Delsarte–Yudin and Cohn–Woo three-point bounds for 32 axes on ℝP³ with the Riesz repulsion 1/√r

N = 32 undirected axes in ℝ⁴ act as classical particles. Two at an angle θ have the distance r = sin θ. (As unit quaternions they are orientations of a rigid body, and θ is half the rotation angle.) The energy E sums 1/√r over all 496 pairs, and E₀ is its minimum.

Bounds are rounded outwards (lower ones down, upper ones up). The percentages that pairs and triples leave or close come from the printed bounds.

With t = cos²θ, a pair has f(t) = 1/(1 − t)^(1/4). The zonal polynomials of ℝP³ are P₁ = (4t − 1)/3, P₂ = (16t² − 12t + 1)/5, P₃ = (64t³ − 80t² + 24t − 1)/7, P₄ = (256t⁴ − 448t³ + 240t² − 40t + 1)/9, … By the addition theorem, each structure factor S_k = 1 + (1/16) Σ_pairs P_k(t) is a sum of squares. For h = Σ c_k P_k,
E = 512 c₀ − 16 h(1) + Σ_pairs (f − h) + 16 Σ_(k≥1) c_k S_k,
so E₀ ≥ 512 c₀ − 16 h(1) if h ≤ f and c₁, c₂, … ≥ 0.

Where should h touch f? The uniform moments are ⟨t^j⟩ = 1/4, 1/8, 5/64, 7/128, … If S₁ to S_m vanished, a particle's 31 partners would have Σ t^j = 32⟨t^j⟩ − 1 = 7, 3, 3/2, 3/4, … up to j = m. Rule m, the Gauss or Radau quadrature for these sums, puts w partners at each root t of a polynomial. As f's derivatives are nonnegative, its Hermite interpolant there is an h ≤ f. Each has c_k ≥ 0, and proves E₀ ≥ 16 Σ w f. The last column is the rule's own 1 + Σ w P_(m+1)(t), which no real configuration can make negative. All entries are calculated from the unrounded t and w.
m | polynomial | t (w) | f(t) | lower bound | S_(m+1)
1 | 31t − 7 | 7/31 (31) | 1.066 | 528.77 | −4.5
2 | t(7t − 3) | 0 (14.67), 3/7 (16.33) | 1.000, 1.150 | 535.24 | −2.0
3 | 88t² − 51t + 3 | 0.066 (19.94), 0.513 (11.06) | 1.017, 1.197 | 536.416 | 0.48
At m = 4, the rule has a root outside (0, 1). Rule 3 has S₅ = 4.0, S₆ = −1.2, S₇ = 1.1, S₈ = 1.2, S₉ = 1.5. Imposing S_k ≥ 0 up to k = 16 gives 536.467.

For an explicit h of degree 3, round the nodes to 0.05, 0.05, 0.5, 0.5 (doubled where h is tangent). Calculated unrounded and shown to 6 decimals, f's divided differences are
order 0: 1.012906, 1.012906, 1.189207, 1.189207
order 1: 0.266554, 0.39178, 0.594604
order 2: 0.278281, 0.450718
order 3: 0.383194
h = 1.012906 + 0.266554(t − 0.05) + 0.278281(t − 0.05)² + 0.383194(t − 0.05)²(t − 0.5)
= 0.999795 + 0.258844t + 0.048364t² + 0.383194t³
= 1.100488 + 0.382998 P₁ + 0.164799 P₂ + 0.041912 P₃.
Here f − h = (t − 0.05)²(t − 0.5)² f⁽⁴⁾(ξ)/24 ≥ 0, h(1) = 1.690197 and E₀ ≥ 536.40.

Could real particles follow rule 3? Call its shells A, B. The polynomials ℓ_a = Σ ℓ_ak P_k that are 1 on shell a and 0 on the others are 0.589 − 1.6791 P₁, 0.411 + 1.6791 P₁. Sums of their products would be uniform averages, so a pair in shell c, at t, would carry 32 Σ ℓ_ak ℓ_bk P_k(t)/n_k − ℓ_a(1)δ_bc − ℓ_b(1)δ_ac triangles with the other sides a and b, where n_k = 1, 9 counts harmonics. The table uses the unrounded t and ℓ.
ab on c | Gram determinant (best signs) | count
AA on A | 0.835 | 10.83
AB on A | 0.449 | 8.11
BB on A | 0.172 | 2.951
AA on B | 0.449 | 14.62
AB on B | 0.172 | 5.32
BB on B | 0.196 | 4.741
The counts aren't all integers.

For three distinct particles x, y, z let u = x·y, v = x·z, p = y·z − uv and q = (1 − u²)(1 − v²). The zonal polynomials of the azimuths about x become Q₀ = 1, Q₁ = p, Q₂ = (3p² − q)/2, Q₃ = (5p³ − 3pq)/2, Q₄ = (35p⁴ − 30p²q + 3q²)/8, Q₅ = (63p⁵ − 70p³q + 15pq²)/8, … Averaged over triples, for i, j of the parity of k, M_k[i, j] = 30⟨u^i v^j Q_k⟩ + ⟨u^(i+j) (1 − u²)^k⟩ is positive semidefinite, by the same addition theorem, and the Gram determinant requires q ≥ p². A semidefinite program adds this up to total degree D, and interval arithmetic verifies its bound.
D | moments | nearest shells t (w) with w > 0.06, uncertified | lower bound | seconds
12 | 33 | 0.02 (7.5), 0.11 (13), 0.52 (10.4) | no gain | 0.6
16 | 63 | 0.01 (4.9), 0.09 (13.3), 0.16 (2.4), 0.52 (10.4) | 536.471 | 1.9
20 | 107 | …, 0.05 (9.9), 0.13 (7.6), 0.37 (1), 0.53 (9.6), 0.61 (0.1) | 536.4989 | 3.9
24 | 168 | …, 0.04 (7.9), 0.12 (9.5), 0.29 (0.9), 0.51 (7.3), 0.56 (2.8) | 536.5104 | 23

The best of 1000 numerical descents has, numerically, the same distances around every particle. Its pairs lie at t = 0 (×32), 0.015 (×64), 0.049 (×32), 0.086 (×128), 0.156 (×64), 0.313 (×16), 1/2 (×64), 0.501 (×64), 0.608 (×32), where f = 1.000, 1.004, 1.013, 1.023, 1.043, 1.098, 1.189, 1.190, 1.264 (at the unrounded t). Its verified energy gives 536.5104 ≤ E₀ ≤ 536.5797. Random positions average 551.97, so the correlation energy (the amount that the upper bound saves) is 15.39. Pairs alone leave 0.73% of the correlation energy. Triples close 0% of that at D = 12, 3.5% at D = 16, 28.3% at D = 20 and 38.5% at D = 24, leaving 0.45%.

At D = 20 the gain over pairs (uncertified) falls to 85% without M₀, 25% without M₁, 22% without M₂, 5% without M₃, 57% without M₄ and 50% without M₅. It stays above 95% without q ≥ p². These tests don't cover the other constraints. At D = 24, S₁ to S₇ are 0.00011, 0.0013, 0.0019, 0.84, 2.9, 0.15, 0.18 in the relaxed optimum and 0, 0.0060, 0, 0.98, 2.6, 0.24, 0.31 in the trial. On the trial, the certificate's slack comes from M₄ (24%), M₃ (21%), penalized triangles (21%), M₆ (12%), M₅ (9%), M₂ (9%) and smaller terms (4%). No pair's slack can exceed the gap, so interval bounds on it show that a ground state has every r ≥ 0.21.